Proving Temple's hypothesis for ¹A₁, ³A₁ and ³B₂ in BHe₂⁷⁺ (isosceles triangle with apex angle 90°, R = 0.8 bohr)

Two electrons move in the continuum around fixed nuclei: He(1) and He(2) are each a distance R from B, at an angle of 90°, where R = 0.8. In atomic units Ĥ = h₁ + h₂ + 1/r₁₂, with h = −∇²/2 − 2/r_He(1) − 5/r_B − 2/r_He(2). Energies omit the nuclear repulsion, 2·10/0.8 + 4/1.131 ≈ 28.54. The point group is C2v, with He(1) at (0, 0.57, −0.31), B at (0, 0, 0.25) and He(2) at (0, −0.57, −0.31). In each of the sectors ¹A₁ (totally symmetric), ³A₁ and ³B₂ (transforming like y), the levels are E₀ ≤ E₁ ≤ …, with each multiplet counted once. How much repulsion must a bound on E₁ keep for Temple's inequality to bound E₀?

Bounds are rounded outwards (lower ones and ρ down, upper ones up). Gaps and widths come from the printed numbers, and the gaps are rounded up.

For a normalized ψ of K symmetrized correlated Gaussians, λ = ⟨Ĥ⟩ is an upper bound and r = (Ĥ − λ)ψ is the residual. If λ < ρ ≤ E₁, then (Ĥ − E₀)(Ĥ − ρ) ≥ 0, which gives Temple's E₀ ≥ λ − ‖r‖²/(ρ − λ). Even with half its kinetic energy, h is certified to stay above −32. So with T the electrons' kinetic energy and any s > 0, Ĥ + c ≥ (T + s)/2 for c = 64 + s/2. Dividing the product by Ĥ + c discounts the residual's short wavelengths, and gives the weighted bound E₀ ≥ λ − μ(ρ + c)/(ρ − λ) for a certified μ ≥ 2⟨r|(T + s)⁻¹|r⟩. Both norms are rounded up far enough to cover the rounding of λ.

The states of h below −3 are counted by the eigenvalues above 1 of its Birman–Schwinger kernel. Expanding that in 1518 Sturmians, with a bound on the rest, shows that eigenvalue number 15 is at most 0.95, so there are only 14: 7×a₁ + 3×b₂ + 3×b₁ + a₂. Gaussian orbitals |i⟩ approximate those, and 3×b₂ + 5×a₁ + a₂ + 2×b₁ more, marked °, allow for correlation. Bounds on their residuals prove h ≥ Σ eᵢ|i⟩⟨i| − 3(1 − P), where P projects on all 25. These are the main ones used below, with their radius about the centre of charge, their mean inverse distance from each kind of centre (which shows where they sit) and their e:

orbital | √⟨r²⟩ | ⟨1/r_He(1)⟩ | ⟨1/r_B⟩ | e
1a₁ | 0.413 | 1.29 | 4.95 | −17.578
2a₁ | 0.755 | 1.76 | 1.69 | −9.165
1b₂ | 0.800 | 1.75 | 1.43 | −8.685
3a₁ | 1.1 | 0.87 | 1.47 | −6.274
2b₂ | 1.2 | 1.10 | 1.13 | −4.887
4a₁ | 1.3 | 1.03 | 0.90 | −4.609
5a₁ | 1.4 | 0.90 | 0.99 | −4.285
6a₁ | 1.6 | 0.77 | 0.84 | −4.039
3b₂ | 1.7 | 0.78 | 0.76 | −3.938
7a₁ | 2.2 | 0.53 | 0.74 | −3.235
4b₂° | 1.2 | 1.31 | 1.64 | −2.200
9a₁° | 1.1 | 1.11 | 2.39 | −1.770
10a₁° | 1.3 | 1.64 | 1.55 | −1.368
11a₁° | 1.0 | 1.74 | 1.73 | −0.565
12a₁° | 1.0 | 1.24 | 4.33 | 0.005

Without repulsion a configuration has its bare energy, the sum of its e. A state with an electron outside P is only known to lie above −17.578 − 3 = −20.578, a ceiling on every bound from these orbitals. Bazley's projection restores part of the repulsion: by Cauchy–Schwarz, 1/r₁₂ is at least the operator that is (Q r₁₂ Q)⁻¹ on a set Q of configurations and 0 elsewhere, so that replacement lowers every level. A bound is set either by an eigenvalue of the matrix inside Q or by something left outside. Q starts from the lowest two configurations. Each later step adds the lowest one outside if that holds the bound down, and otherwise the one that gains most at that step. The first few give a certificate: with their bare energies D on a diagonal and a rounded matrix M ≥ Q r₁₂ Q, completing squares in D + M⁻¹ − x leaves as many negative ones as there are eigenvalues below x. That is done with the exact M⁻¹ and shown rounded, without terms under 0.0005, and rounding M and x can leave it a little below the table's row for the same configurations. The conclusions use each table's last row, and not these short certificates. Each table also shows how far below λ the two bounds on E₀ fall with that ρ, rounded up.

¹A₁ has 12·13/2 (a₁⊗a₁) + 6·7/2 (b₂⊗b₂) + 5·6/2 (b₁⊗b₁) + 2·3/2 (a₂⊗a₂) = 117 configurations. With K = 128 (22 s), λ = −32.2221795, ‖r‖² = 3.46, s = 20, c = 74 and μ = 9.32×10⁻⁶.

added to Q | its bare energy | ρ set by | ρ | ρ − λ | Temple gap | weighted gap
nothing |  | 1a₁ 2a₁ | −26.743 | 5.4791795 | 0.632 | 0.0000804
(1a₁)² | −17.578 − 17.578 = −35.156 | 1a₁ 2a₁ | −26.743 | 5.4791795 | 0.632 | 0.0000804
1a₁ 2a₁ | −17.578 − 9.165 = −26.743 | Q's matrix | −25.474 | 6.7481795 | 0.513 | 0.0000671
1a₁ 5a₁ | −17.578 − 4.285 = −21.863 | Q's matrix | −25.443 | 6.7791795 | 0.511 | 0.0000668
1a₁ 9a₁° | −17.578 − 1.770 = −19.348 | Q's matrix | −25.403 | 6.8191795 | 0.508 | 0.0000665
1a₁ 10a₁° | −17.578 − 1.368 = −18.946 | Q's matrix | −25.384 | 6.8381795 | 0.506 | 0.0000663
1a₁ 6a₁ | −17.578 − 4.039 = −21.617 | Q's matrix | −25.359 | 6.8631795 | 0.505 | 0.0000661
all 117 |  | Q's matrix | −25.233 | 6.9891795 | 0.496 | 0.0000651

Dropping the repulsion already gives ρ > λ. For the first three, with x = −25.446:

rows of M | rows of M⁻¹, to four decimals | diagonal of D + M⁻¹ − x
0.444  −0.111  −0.028 | 2.3409  0.3326  0.0878 | −7.3691
−0.111  0.825  −0.166 | 0.3326  1.2895  0.1623 | −0.0075
−0.028  −0.166  1.376 | 0.0878  0.1623  0.7481 | 4.3311

The quadratic form is about −7.369(v₁ − 0.045v₂ − 0.012v₃)² + 4.332(v₃ + 0.038v₂)² + 0.0012v₂². Outside Q nothing is below 1a₁ 3a₁ at −23.852, so E₁ ≥ −25.446, against the table's −25.443.

³A₁ has 12·11/2 (a₁⊗a₁) + 6·5/2 (b₂⊗b₂) + 5·4/2 (b₁⊗b₁) + 2·1/2 (a₂⊗a₂) = 92 configurations. With K = 256 (79 s), λ = −25.486416, ‖r‖² = 2.10, s = 20, c = 74 and μ = 1.01×10⁻⁵.

added to Q | its bare energy | ρ set by | ρ | ρ − λ | Temple gap | weighted gap
nothing |  | 1a₁ 3a₁ | −23.852 | 1.634416 | 1.29 | 0.000310
1a₁ 2a₁ | −17.578 − 9.165 = −26.743 | 1a₁ 3a₁ | −23.852 | 1.634416 | 1.29 | 0.000310
1a₁ 3a₁ | −17.578 − 6.274 = −23.852 | Q's matrix | −22.866 | 2.620416 | 0.802 | 0.000198
1a₁ 7a₁ | −17.578 − 3.235 = −20.813 | Q's matrix | −22.835 | 2.651416 | 0.793 | 0.000195
1a₁ 12a₁° | −17.578 + 0.005 = −17.573 | Q's matrix | −22.803 | 2.683416 | 0.783 | 0.000193
1a₁ 11a₁° | −17.578 − 0.565 = −18.143 | Q's matrix | −22.790 | 2.696416 | 0.779 | 0.000192
2a₁ 3a₁ | −9.165 − 6.274 = −15.439 | Q's matrix | −22.785 | 2.701416 | 0.778 | 0.000192
all 92 |  | Q's matrix | −22.748 | 2.738416 | 0.767 | 0.000190

Dropping the repulsion already gives ρ > λ. For the first three, with x = −22.837:

rows of M | rows of M⁻¹, to four decimals | diagonal of D + M⁻¹ − x
0.900  −0.056  −0.009 | 1.1153  0.0651  0.0142 | −2.7907
−0.056  1.020  −0.277 | 0.0651  1.0230  0.1437 | 0.0080
−0.009  −0.277  1.976 | 0.0142  0.1437  0.5263 | 2.5503

The quadratic form is about −2.791(v₁ − 0.023v₂ − 0.005v₃)² + 2.550(v₃ + 0.056v₂)² + 0.0014v₂². Outside Q nothing is below 1a₁ 4a₁ at −22.187, so E₁ ≥ −22.837, against the table's −22.835.

³B₂ has 12·6 (a₁⊗b₂) + 5·2 (b₁⊗a₂) = 82 configurations. With K = 256 (68 s), λ = −25.000885, ‖r‖² = 1.73, s = 20, c = 74 and μ = 9.06×10⁻⁶.

added to Q | its bare energy | ρ set by | ρ | ρ − λ | Temple gap | weighted gap
nothing |  | 1a₁ 2b₂ | −22.465 | 2.535885 | 0.683 | 0.000185
1a₁ 1b₂ | −17.578 − 8.685 = −26.263 | 1a₁ 2b₂ | −22.465 | 2.535885 | 0.683 | 0.000185
1a₁ 2b₂ | −17.578 − 4.887 = −22.465 | Q's matrix | −21.575 | 3.425885 | 0.505 | 0.000139
1a₁ 4b₂° | −17.578 − 2.200 = −19.778 | 1a₁ 3b₂ | −21.516 | 3.484885 | 0.497 | 0.000137
1a₁ 3b₂ | −17.578 − 3.938 = −21.516 | Q's matrix | −21.514 | 3.486885 | 0.497 | 0.000137
3a₁ 2b₂ | −6.274 − 4.887 = −11.161 | Q's matrix | −21.512 | 3.488885 | 0.496 | 0.000137
3a₁ 4b₂° | −6.274 − 2.200 = −8.474 | Q's matrix | −21.510 | 3.490885 | 0.496 | 0.000137
all 82 |  | Q's matrix | −21.492 | 3.508885 | 0.494 | 0.000136

Dropping the repulsion already gives ρ > λ. For the first three, with x = −21.516:

rows of M | rows of M⁻¹, to four decimals | diagonal of D + M⁻¹ − x
0.899  −0.087  −0.014 | 1.1228  0.1002  0.0471 | −3.6242
−0.087  1.136  −0.342 | 0.1002  0.9838  0.3184 | 0.0348
−0.014  −0.342  1.061 | 0.0471  0.3184  1.0458 | 2.7838

The quadratic form is about −3.624(v₁ − 0.028v₂ − 0.013v₃)² + 2.784(v₃ + 0.115v₂)² + 0.0009v₂². Outside Q nothing is below 1a₁ 3b₂ at −21.516, so E₁ ≥ −21.516.

Below, E₀ is enclosed by λ and the smallest gap. Separate Ritz calculations bound E₁ from above. The width of E₀'s enclosure is given relative to the ionization energy (the ion's ground energy, from a separate trial function, less this level's upper bound: −17.576 + 32.222 = 14.646 for ¹A₁, −17.576 + 25.486 = 7.910 for ³A₁, −17.576 + 25.000 = 7.424 for ³B₂).

sector | leading configurations of E₀ → E₁ (uncertified) | E₀ | width | E₁ | E₁ − E₀
¹A₁ | (1a₁)² (98%) → 1a₁ 2a₁ (98%) | [−32.2222446, −32.2221795] | 0.00044% | [−25.233, −25.131] | [6.989, 7.092]
³A₁ | 1a₁ 2a₁ (over 99%) → 1a₁ 3a₁ (98%) | [−25.486606, −25.486416] | 0.0024% | [−22.748, −22.722] | [2.738, 2.765]
³B₂ | 1a₁ 1b₂ (over 99%) → 1a₁ 2b₂ (99%) | [−25.001021, −25.000885] | 0.0018% | [−21.492, −21.430] | [3.508, 3.572]

The second Ritz value of ψ's Gaussians, −25.085 in ¹A₁, −22.717 in ³A₁ and −21.404 in ³B₂, is above E₁ and would be a false ρ. The lowest triplet is ³A₁, as the same methods give ³B₂ ≥ −25.001021, ³B₁ ≥ −23.432 and ³A₂ ≥ −21.001.